Choosing operators to bound an observable: 6 electrons in 5 orbitals of Cr(CO)₂Cl₃⁻

Cr(CO)₂Cl₃⁻, square pyramidal at the metal. Bond lengths in Å: C2–O3 1.15. We keep 6 electrons in 5 atom-centred combinations of RHF/6-31G orbitals, and freeze the other 98. They are 1 = p(C2), 2 = p(O3), 3 = pz(C2), 4 = pz(O3), 5 = dxy(Cr).

Let a_p and b_p remove an up and a down electron from orbital p, and E_pq = a_p†a_q + b_p†b_q. Then H = Σ h_pq E_pq + ½ Σ (pq|rs) (E_pq E_rs − δ_qr E_ps) is defined by these rounded integrals, with h_pq = h_qp and (pq|rs) = (qp|rs) = (rs|pq). Any others are set to zero. That can drop small repulsion integrals, apart from their mean field, which we add to h. With that and the rounding, this H is only a model of the active space. Energies are in millihartree.
h11 = −2055, h22 = −2763, h33 = −2048, h44 = −2765, h55 = −1738, h12 = −160, h15 = −43, h25 = −6, h34 = −159
(11|11) = 642, (11|22) = 377, (11|33) = 567, (11|44) = 369, (11|55) = 271, (22|22) = 834, (22|33) = 365, (22|44) = 748, (22|55) = 172, (33|33) = 624, (33|44) = 373, (33|55) = 286, (44|44) = 831, (44|55) = 175, (55|55) = 695
(12|12) = 5, (13|13) = 33, (15|15) = 3, (24|24) = 42, (34|34) = 5, (35|35) = 2
(11|15) = −5, (22|12) = −13, (22|15) = −5, (22|25) = 8, (22|34) = −8, (33|12) = −2, (33|15) = −5, (44|12) = −11, (44|15) = −5, (44|25) = 7, (44|34) = −9, (55|12) = −5, (55|15) = −18, (55|25) = 6, (55|34) = −12
(12|34) = 3, (13|24) = 4

E₀ is the lowest energy of this finite-basis H for 6 electrons with total spin 0. ⟨H⟩ is linear in the moments γ_pq = ⟨E_pq⟩ and Γ(pq|rs) = ⟨E_pq E_rs⟩ − δ_qr γ_ps, the spin-free one- and two-electron reduced density matrices (RDMs). As H is real, we can take the state to be real, with γ_pq = γ_qp and Γ(pq|rs) = Γ(rs|pq) = Γ(qp|sr). Minimizing ⟨H⟩ over all values of the moments that meet a chosen set of necessary conditions is a semidefinite program, and gives a lower bound (the variational 2-RDM method, or bootstrap).

Our operators are the excitations E_pq, the triplet excitations M_pq = √6 b_p†a_q, the singlet pairs S_pq = b_q a_p + b_p a_q, the triplet pairs T_pq = √6 a_q a_p, the hole pairs S† and T†, and c_p = √2 a_p and c†. The square roots only clear fractions. Averaging a state over all directions of its spin leaves γ and Γ unchanged, so we always do so, for trial states too. Then γ and Γ determine the averages of our operators' products. Normal ordering gives
⟨M_pq†M_rs⟩ = 3δ_pr γ_qs − Γ(qp|rs) − 2Γ(qs|rp)
⟨S_pq†S_rs⟩ = Γ(pr|qs) + Γ(ps|qr)
For holes, add 2δ_pq w_rs + 2δ_rs w_pq − δ_ps w_rq − δ_rq w_ps to each Γ(pq|rs), where w = δ − γ.

The N-representability conditions that we impose are:
- Sum rules, two for the number of electrons and one for the total spin: Σ γ_pp = 6, Σ_r Γ(pq|rr) = 5γ_pq and Σ_r Γ(pr|rq) = −γ_pq.
- Box bounds: 0 ≤ γ_pp ≤ 2, 0 ≤ Γ(pp|qq) ≤ 4, and any other γ is within ±1 and Γ within ±2.
- ⟨A†A⟩ ≥ 0 for each single operator A above.
- The square O†O has ⟨O†O⟩ ≥ 0 for every real combination O of the operators in a chosen basis, so that their moment matrix ⟨A†B⟩ is positive semidefinite. It has a block for each type of operator, and the constant 1 counts as type E. Complete blocks give the P (S, T), Q (S†, T†) and G (E, M) conditions.

This H is small enough to diagonalize, so we do that first. To make a trial state, we take the main kets of the exact lowest state, and optimize and round their amplitudes. This trial state, which we don't normalize, gives an upper bound. In its kets, pq creates the singlet pair a_p†b_q† + a_q†b_p†, and pp creates a_p†b_p†.
ψ = 100|22 44 55⟩ + 94|12 44 55⟩ + 94|22 34 55⟩ + 54|12 34 55⟩ + 43|22 33 55⟩ + 42|11 44 55⟩ + 30|15 22 44⟩ + 27|15 22 34⟩ − 25|11 25 44⟩ + 15|12 33 55⟩ + 14|11 34 55⟩ − 13|11 25 34⟩ + 12|15 22 33⟩ + 4|13 24 55⟩ + 3|11 22 34⟩ + 3|11 22 44⟩ − 3|11 22 55⟩ − 3|11 25 33⟩ + 3|11 33 55⟩ − 3|33 44 55⟩
Its energy is U ≈ −8688.594, and its correlation energy, counted from the determinant of its most occupied natural orbitals, is 65. The orbitals hold 0.62, 1.48, 0.56, 1.44 and 1.90 electrons. By the gap we mean U minus the lower bound, and by a gain or loss a rise or fall of the lower bound. We also solve with complete blocks beforehand, and use that bound and E₀ to judge our progress and decide when to stop.

We want to bound X = γ33 in the lowest state with this number and spin. It is the number of electrons in orbital 3, and is 0.558 in ψ. That lowest state has ⟨H⟩ ≤ U, so we add that to the conditions, and find the least and the greatest X that they allow. We start from 51 operators, and drop 11 that add little to the energy's bound. That gives this basis:
Complete blocks: S
Block E: all but E55

We first find the interval that complete blocks allow, so that we can stop if ours gets nearly as narrow. At each step we look for single operators or groups of up to three that would rule out the solution at either end, and shortlist them by cheap estimates that use ψ. We try each candidate by solving for both ends again, and keep the one that narrows the interval most per operator. Those that we show or work through are picked afterwards: the winner, the best for each end and for the energy, and a sample that favours the better ones. We give each with the lowest eigenvalue that its block would have at each end's solution, and with what it would gain for the energy's own lower bound. The ends are rounded outwards, and their rises and falls follow from the rounded ends. Choices are made before rounding, and ties or very near ties are broken arbitrarily. Gains, losses and computed bounds follow from the rounded gaps, so a very small gain or loss shows as zero. Moments, matrix entries, weights and other diagnostics are each rounded from unrounded values, so they can disagree in the last digits, or show as zero when small. Numbers are computed in floating point unless they are called proved. Proved bounds are also rounded outwards, and the proof rounds U up. By the minimizer we mean the optimal moments, taken near their analytic centre if they aren't unique.

Step 1. Now 0.392 ≤ X ≤ 0.750, and the gap is 11.87. We try 17 candidates, and show 8.
The solution with the least X has γ44 = 1.61 (1.44 in ψ). For A = S44† and B = S34†,
⟨A†A⟩ = 4 − 4γ44 + 2Γ(44|44) = 0.020
⟨A†B⟩ = −2γ34 + 2Γ(34|44) = −0.204, ⟨B†B⟩ = 2 − γ33 − γ44 + Γ(33|44) + Γ(34|43) = 0.75
So O = A + 0.3B has ⟨O†O⟩ = −0.035, against 0.016 in ψ.
add | eigenvalue at the least X | at the greatest | rise of the least X | fall of the greatest | gain for the energy
M21, M43, M44 | −0.042 | −0.090 | 0.009 | 0.013 | 1.63
S12†, S22† | −0.038 | −0.042 | 0.005 | 0.006 | 0.77
S22†, S34†, S44† | −0.061 | −0.088 | 0.009 | 0.018 | 1.83
S34†, S44† | −0.034 | −0.063 | 0.006 | 0.014 | 1.47
S33†, S34†, S44† | −0.046 | −0.12 | 0.008 | 0.022 | 1.89
S34†, S44†, S55† | −0.046 | −0.10 | 0.007 | 0.015 | 1.48
T12†, T15† | −0.020 | −0.027 | 0.002 | 0.003 | 0.33
T14†, T23† | −0.00088 | −0.022 | 0.000 | 0.005 | 0.23
We keep S34† and S44†.

Step 2. Now 0.398 ≤ X ≤ 0.736, and the gap is 10.40. We try 15 candidates, and show 6.
The solution with the greatest X has Γ(44|44) = 0.67 (0.96 in ψ) and γ33 = 0.74 (0.56 in ψ). For A = S34†, B = S44† and C = S33†,
⟨A†A⟩ = 2 − γ33 − γ44 + Γ(33|44) + Γ(34|43) = 1.20
⟨A†B⟩ = −2γ34 + 2Γ(34|44) = −0.558, ⟨B†B⟩ = 4 − 4γ44 + 2Γ(44|44) = 0.26
⟨A†C⟩ = −2γ34 + 2Γ(33|34) = −1.242, ⟨B†C⟩ = 2Γ(34|34) = 0.47, ⟨C†C⟩ = 4 − 4γ33 + 2Γ(33|33) = 1.34
So O = A + 0.9B + 0.6C has ⟨O†O⟩ = −0.094, against 0.055 in ψ.
add | at the least | at the greatest | rise | fall | energy
M14, M23, M24 | −0.031 | −0.012 | 0.006 | 0.001 | 0.32
S12†, S22† | −0.067 | −0.069 | 0.006 | 0.005 | 0.62
S22† | −0.023 | −0.042 | 0.003 | 0.004 | 0.36
S22†, S33† | −0.031 | −0.072 | 0.004 | 0.011 | 0.72
S22†, S33†, S55† | −0.040 | −0.11 | 0.004 | 0.011 | 0.72
S33† | −0.0080 | −0.043 | 0.002 | 0.008 | 0.42
We keep S33†, which puts a singlet pair into pz(C2).

Step 3. Now 0.400 ≤ X ≤ 0.728, and the gap is 9.98. We try 12 candidates, and show 8.
The solution with the greatest X has Γ(44|44) = 0.67 (0.96 in ψ) and γ33 = 0.73 (0.56 in ψ). For A = S44†, B = S34†, C = S33† and D = S25†,
⟨A†A⟩ = 4 − 4γ44 + 2Γ(44|44) = 0.254
⟨A†B⟩ = −2γ34 + 2Γ(34|44) = −0.5375, ⟨B†B⟩ = 2 − γ33 − γ44 + Γ(33|44) + Γ(34|43) = 1.205
⟨A†C⟩ = 2Γ(34|34) = 0.514, ⟨B†C⟩ = −2γ34 + 2Γ(33|34) = −1.232, ⟨C†C⟩ = 4 − 4γ33 + 2Γ(33|33) = 1.350
⟨A†D⟩ = 2Γ(24|54) = 0.014, ⟨B†D⟩ = Γ(23|54) + Γ(24|53) = 0.014, ⟨C†D⟩ = 2Γ(23|53) = 0.019, ⟨D†D⟩ = 2 − γ22 − γ55 + Γ(22|55) + Γ(25|52) = 0.080
So O = A + 0.9B + 0.45C − 0.4D has ⟨O†O⟩ = −0.015, against 0.035 in ψ.
add | at the least | at the greatest | rise | fall | energy
M14, M23, M24 | −0.032 | −0.039 | 0.006 | 0.004 | 0.58
M21, M22, M25 | −0.039 | −0.038 | 0.004 | 0.004 | 0.56
S11† | −0.0022 | −0.0021 | 0.000 | 0.001 | 0.05
S12†, S22† | −0.065 | −0.073 | 0.005 | 0.007 | 0.60
S15† | −0.010 | −0.0052 | 0.001 | 0.001 | 0.11
S22† | −0.023 | −0.041 | 0.002 | 0.003 | 0.30
S25† | −0.0031 | −0.0071 | 0.000 | 0.001 | 0.05
T12†, T15†, T34† | −0.024 | −0.031 | 0.002 | 0.003 | 0.27
We keep S12† and S22†.

Step 4. Now 0.405 ≤ X ≤ 0.721, and the gap is 9.38. We try 12 candidates, and show 5.
The solution with the least X has Γ(22|22) = 0.87 (1.02 in ψ) and Γ(22|55) = 2.60 (2.78 in ψ). For A = S22†, B = S25† and C = S12†,
⟨A†A⟩ = 4 − 4γ22 + 2Γ(22|22) = 0.154
⟨A†B⟩ = −2γ25 + 2Γ(22|25) = 0.089, ⟨B†B⟩ = 2 − γ22 − γ55 + Γ(22|55) + Γ(25|52) = 0.094
⟨A†C⟩ = −2γ12 + 2Γ(12|22) = −0.386, ⟨B†C⟩ = −γ15 + Γ(12|25) + Γ(15|22) = −0.294, ⟨C†C⟩ = 2 − γ11 − γ22 + Γ(11|22) + Γ(12|21) = 0.98
So O = A + B + 0.7C has ⟨O†O⟩ = −0.046, against 0.012 in ψ.
add | at the least | at the greatest | rise | fall | energy
M33, M44 | −0.027 | −0.036 | 0.007 | 0.006 | 0.95
S11†, S25†, S55† | −0.059 | −0.047 | 0.004 | 0.002 | 0.42
S13†, S23†, S24† | −0.044 | −0.060 | 0.044 | 0.038 | 4.49
S23†, S24†, S45† | −0.035 | −0.049 | 0.029 | 0.024 | 3.05
S25† | −0.024 | −0.020 | 0.001 | 0.000 | 0.12
We keep S13†, S23† and S24†.

Step 5. Now 0.449 ≤ X ≤ 0.683, and the gap is 4.89. We try 12 candidates, and show 8.
The solution with the least X has Γ(22|22) = 0.90 (1.02 in ψ). For A = S15†, B = S22† and C = S44†,
⟨A†A⟩ = 2 − γ11 − γ55 + Γ(11|55) + Γ(15|51) = 0.1493
⟨A†B⟩ = 2Γ(12|52) = −0.1476, ⟨B†B⟩ = 4 − 4γ22 + 2Γ(22|22) = 0.1490
⟨A†C⟩ = 2Γ(14|54) = −0.008, ⟨B†C⟩ = 2Γ(24|24) = −0.018, ⟨C†C⟩ = 4 − 4γ44 + 2Γ(44|44) = 0.085
So O = A + B + 0.3C has ⟨O†O⟩ = −0.0049, against 0.042 in ψ.
add | at the least | at the greatest | rise | fall | energy
S11† | −0.024 | −0.015 | 0.008 | 0.006 | 0.62
S11†, S55† | −0.049 | −0.037 | 0.011 | 0.009 | 0.88
S14† | −0.0065 | −0.016 | 0.001 | 0.005 | 0.20
S15† | −0.0048 | −0.00086 | 0.001 | 0.000 | 0.02
S45† | −0.012 | −0.024 | 0.001 | 0.002 | 0.12
T12†, T15† | −0.010 | −0.014 | 0.001 | 0.003 | 0.23
T12†, T34† | −0.0070 | −0.0081 | 0.002 | 0.002 | 0.20
T15†, T25† | −0.011 | −0.011 | 0.003 | 0.005 | 0.43
We keep S11†, which puts a singlet pair into p(C2).

Step 6. Now 0.457 ≤ X ≤ 0.677, and the gap is 4.27. We try 12 candidates, and show 8.
The solution with the greatest X has Γ(12|44) = 1.05 (1.19 in ψ; coefficient −22 in ⟨H⟩) and Γ(22|44) = 1.94 (2.04 in ψ). For A = S24† and B = S14†,
⟨A†A⟩ = 2 − γ22 − γ44 + Γ(22|44) + Γ(24|42) = 0.068
⟨A†B⟩ = −γ12 + Γ(12|44) + Γ(14|42) = −0.219, ⟨B†B⟩ = 2 − γ11 − γ44 + Γ(11|44) + Γ(14|41) = 0.56
So O = A + 0.4B has ⟨O†O⟩ = −0.018, against 0.0052 in ψ.
add | at the least | at the greatest | rise | fall | energy
M21, M43, M44 | −0.014 | −0.029 | 0.002 | 0.004 | 0.27
M43, M44, M51 | −0.015 | −0.021 | 0.002 | 0.003 | 0.24
S14† | −0.014 | −0.022 | 0.003 | 0.010 | 0.45
S15† | −0.0065 | −0.0094 | 0.000 | 0.001 | 0.03
S25† | −0.0037 | −0.00070 | 0.000 | 0.000 | 0.01
S45† | −0.0087 | −0.022 | 0.000 | 0.003 | 0.13
S55† | −0.029 | −0.026 | 0.003 | 0.003 | 0.26
T12†, T15†, T34† | −0.013 | −0.018 | 0.004 | 0.008 | 0.54
We keep S14†, which puts a singlet pair into p(C2) and pz(O3).

Step 7. Now 0.460 ≤ X ≤ 0.667, and the gap is 3.82. We try 10 candidates, and show 6.
The solution with the greatest X has γ22 = 1.53 (1.48 in ψ) and Γ(55|55) = 1.760 (1.794 in ψ). For A = S55†, B = S22† and C = S12†,
⟨A†A⟩ = 4 − 4γ55 + 2Γ(55|55) = 0
⟨A†B⟩ = 2Γ(25|25) = −0.005, ⟨B†B⟩ = 4 − 4γ22 + 2Γ(22|22) = 0.092
⟨A†C⟩ = 2Γ(15|25) = −0.037, ⟨B†C⟩ = −2γ12 + 2Γ(12|22) = −0.261, ⟨C†C⟩ = 2 − γ11 − γ22 + Γ(11|22) + Γ(12|21) = 0.79
So O = A + 0.8B + 0.3C has ⟨O†O⟩ = −0.026, against 0.0050 in ψ.
add | at the least | at the greatest | rise | fall | energy
S25† | −0.0034 | −0.00015 | 0.000 | 0.000 | 0.01
S35† | −0.0037 | −0.0027 | 0.001 | 0.001 | 0.03
S55† | −0.023 | −0.027 | 0.004 | 0.005 | 0.30
T12†, T15†, T34† | −0.010 | −0.012 | 0.004 | 0.006 | 0.40
T12†, T25†, T34† | −0.010 | −0.013 | 0.005 | 0.008 | 0.47
T12†, T34† | −0.0061 | −0.0086 | 0.002 | 0.004 | 0.22
We keep S55†, which puts a singlet pair into dxy(Cr).

Step 8. Now 0.464 ≤ X ≤ 0.662, and the gap is 3.52. We try 8 candidates, and show 6.
The solution with the least X has γ44 = 1.54 (1.44 in ψ) and Γ(45|54) = −1.46 (−1.37 in ψ; coefficient 0 in ⟨H⟩). For A = S45† and B = S23†,
⟨A†A⟩ = 2 − γ44 − γ55 + Γ(44|55) + Γ(45|54) = 0.0182
⟨A†B⟩ = Γ(24|35) + Γ(25|34) = −0.113, ⟨B†B⟩ = 2 − γ22 − γ33 + Γ(22|33) + Γ(23|32) = 0.51
So O = A + 0.2B has ⟨O†O⟩ = −0.0066, against 0.0029 in ψ.
add | at the least | at the greatest | rise | fall | energy
M33, M44 | −0.0079 | −0.0095 | 0.002 | 0.002 | 0.19
S15† | −0.0018 | −0.0028 | 0.000 | 0.000 | 0.01
S35† | −0.0035 | −0.0041 | 0.001 | 0.000 | 0.06
S45† | −0.0079 | −0.0082 | 0.001 | 0.001 | 0.12
T12†, T15†, T34† | −0.0087 | −0.010 | 0.004 | 0.005 | 0.34
T12†, T25†, T34† | −0.010 | −0.013 | 0.005 | 0.007 | 0.43
We keep T12†, T25† and T34†.

Step 9. Now 0.469 ≤ X ≤ 0.655, and the gap is 3.09. We try 11 candidates, and show 6.
The solution with the least X has γ33 = 0.47 (0.56 in ψ). For A = M43, B = M33 and C = M21,
⟨A†A⟩ = 3γ33 − 2Γ(33|44) − Γ(34|43) = 0.1361
⟨A†B⟩ = −3Γ(33|34) = −0.417, ⟨B†B⟩ = 3γ33 − 3Γ(33|33) = 1.262
⟨A†C⟩ = −Γ(12|43) − 2Γ(13|42) = −0.056, ⟨B†C⟩ = −Γ(12|33) − 2Γ(13|32) = 0.03, ⟨C†C⟩ = 3γ11 − 2Γ(11|22) − Γ(12|21) = 0.32
So O = A + 0.3B + 0.1C has ⟨O†O⟩ = −0.0067, against 0.023 in ψ.
add | at the least | at the greatest | rise | fall | energy
M15, M55 | −0.00092 | −0.0022 | 0.000 | 0.000 | 0.02
M21, M33, M43 | −0.0075 | −0.0050 | 0.000 | 0.000 | 0.04
M33, M43, M51 | −0.010 | −0.0057 | 0.001 | 0.000 | 0.04
S15† | −0.0059 | −0.0044 | 0.000 | 0.000 | 0.02
S45† | −0.0044 | −0.0031 | 0.000 | 0.000 | 0.03
T15† | −0.0068 | −0.0064 | 0.001 | 0.001 | 0.11
We keep T15†, which puts a triplet pair into p(C2) and dxy(Cr).

Step 10. Now 0.470 ≤ X ≤ 0.654, and the gap is 2.979. We try 9 candidates, and show 8.
The solution with the least X has Γ(22|55) = 2.68 (2.78 in ψ) and Γ(22|22) = 0.92 (1.02 in ψ). For A = S25†, B = S22† and C = S15†,
⟨A†A⟩ = 2 − γ22 − γ55 + Γ(22|55) + Γ(25|52) = 0.0676
⟨A†B⟩ = −2γ25 + 2Γ(22|25) = 0.0982, ⟨B†B⟩ = 4 − 4γ22 + 2Γ(22|22) = 0.1436
⟨A†C⟩ = −γ12 + Γ(12|55) + Γ(15|52) = −0.0956, ⟨B†C⟩ = 2Γ(12|52) = −0.1293, ⟨C†C⟩ = 2 − γ11 − γ55 + Γ(11|55) + Γ(15|51) = 0.149
So O = A − 0.5B + 0.2C has ⟨O†O⟩ = −0.0011, against 0.00046 in ψ.
add | at the least | at the greatest | rise | fall | energy
M21, M33, M43 | −0.0067 | −0.0062 | 0.001 | 0.001 | 0.052
M33, M43, M51 | −0.0060 | −0.0028 | 0.001 | 0.000 | 0.019
S15†, S25† | −0.0039 | −0.0048 | 0.001 | 0.001 | 0.047
M33, M44 | −0.0054 | −0.0034 | 0.001 | 0.001 | 0.037
S15† | −0.0014 | −0.0030 | 0.001 | 0.001 | 0.012
S25† | −0.0024 | −0.0042 | 0.001 | 0.001 | 0.008
S35† | −0.0031 | −0.0011 | 0.001 | 0.000 | 0.013
S45† | −0.0028 | −0.0029 | 0.001 | 0.000 | 0.004
We keep S15† and S25†.

We have added 17 operators. We stop here to keep the program small. A greedy search for the energy's bound, in which we allow larger groups, would have added S11†, S12†, S13†, S14†, S22†, S23†, S24†, S33†, S34†, S44†, S55†, T12†, T15†, T25† and T34† instead. It takes one more step, which we undo because it gains less per operator than this search's threshold for a last step, about 1.4% of the gap. For X the threshold was 0.4% of the interval's width, so the comparison isn't on equal terms.
basis | least X | greatest X | energy's gap
chosen for X | 0.471 | 0.653 | 2.932
chosen for the energy | 0.470 | 0.654 | 2.979
complete | 0.486 | 0.635 | 1.954

For a proof, we bound H + fX from below with our basis, where 1/|f| is about the multiplier of the energy condition at each end. The certificates, rounded to rational numbers and verified in exact arithmetic, prove that in every state with this number and spin:
⟨H⟩ + 66X ≥ −8657.48, so ⟨H⟩ ≤ −8688.59 gives X ≥ 0.471.
⟨H⟩ − 64X ≥ −8730.34, so ⟨H⟩ ≤ −8688.59 gives X ≤ 0.653.
So we have proved 0.471 ≤ X ≤ 0.653 in the lowest state of this H with this number and spin. The exact state from our earlier diagonalization has X ≈ 0.555.